A Delsarte–Yudin test of the axes through an eigenspace embedding of the point graph of a generalized quadrangle of order (4, 4) as a ground state of 1/r² on ℝP³³

N = 85 undirected axes in ℝ³⁴ act as classical particles. Two at an angle θ have the distance r = sin θ. The energy E sums 1/r² over all 3570 pairs, and E₀ is its minimum. The candidate is the axes through the vertices of the point graph of a generalized quadrangle of order (4, 4), which is distance-regular with intersection array {20, 16; 1, 5}, projected on the eigenspace −5 of its adjacency matrix and normalized.

Bounds are rounded outwards (lower ones down, upper ones up). Unlike other decimals, differences from a bound (also as percentages) use its printed value.

A vertex has 20, 64 others at graph distances 1, 2. The eigenvalue equation for the inner products t_i at distance i reads 20t₁ = −5, 1 + 3t₁ + 16t₂ = −5t₁, so they are −1/4, 1/16. Their squares sum to 5/2 over all vertices, which confirms the dimension 85/(5/2) = 34. For axes these inner products are squared.

With t = cos²θ, a pair has f(t) = 1/(1 − t). The zonal polynomials of ℝP³³ are P₁ = (34t − 1)/33, P₂ = (456t² − 72t + 1)/385, P₃ = (4256t³ − 1520t² + 114t − 1)/2849, … Decimals are calculated from unrounded values, and then rounded.
t | partners n | f | P₁ | P₂ | P₃
1/256 | 64 | 256/255 | −37/1408 | 1189/630784 | −0.00020275
1/16 | 20 | 16/15 | 3/88 | −1/224 | 157/364672
So E/N = ½ Σ n f = 10912/255. The candidate's structure factors S_k = 1 + Σ n P_k are S₁ = 0, S₂ = 10165/9856, S₃ = 0.99563, so it's a 1-design. Any configuration's S_k are sums of squares, and for h = Σ c_k P_k,
2E/N = 85c₀ − h(1) + Σ n (f − h) + Σ_(k≥1) c_k S_k.
A bound needs h ≤ f and c₁, c₂, … ≥ 0.

Interpolating f at its own 1/256, 1/256, 1/16, 1/16 gives Newton coefficients 256/255, 65536/65025, 1.075049, 1.146719, and h = 1.03222 + 1.15597 P₁ + 1.185363 P₂ + 0.7676228 P₃. It proves E₀/N ≥ 41.7987, and misses the candidate by (c₂S₂ + c₃S₃)/2 ≈ 0.993.

With S₁ = 0 the 84 partners have the mean t = 1/56, so Jensen's inequality suggests a tangent there. At t = 1/56, f = 56/55 and f′ = 3136/3025, so the tangent is h = 4816/4675 + (4704/4675) P₁. The slack f − h = (3136/3025)(t − 1/56)²/(1 − t) is nonnegative on [0, 1). Hence E₀/N ≥ (85c₀ − h(1))/2 = (85 × 4816/4675 − 112/55)/2, and
42.7636 ≤ E₀/N ≤ 42.7922.

These bounds differ by 0.0286, which is 5.1% of the 0.563 saved over random positions. Of the slack, 22.7% comes from t = 1/256 and 77.3% from t = 1/16. The candidate is not a ground state: numerical descent reaches a verified E/N ≤ 42.7654, which is below the candidate's E/N by 0.0268, or 94% of the gap. So 42.7636 ≤ E₀/N ≤ 42.7654.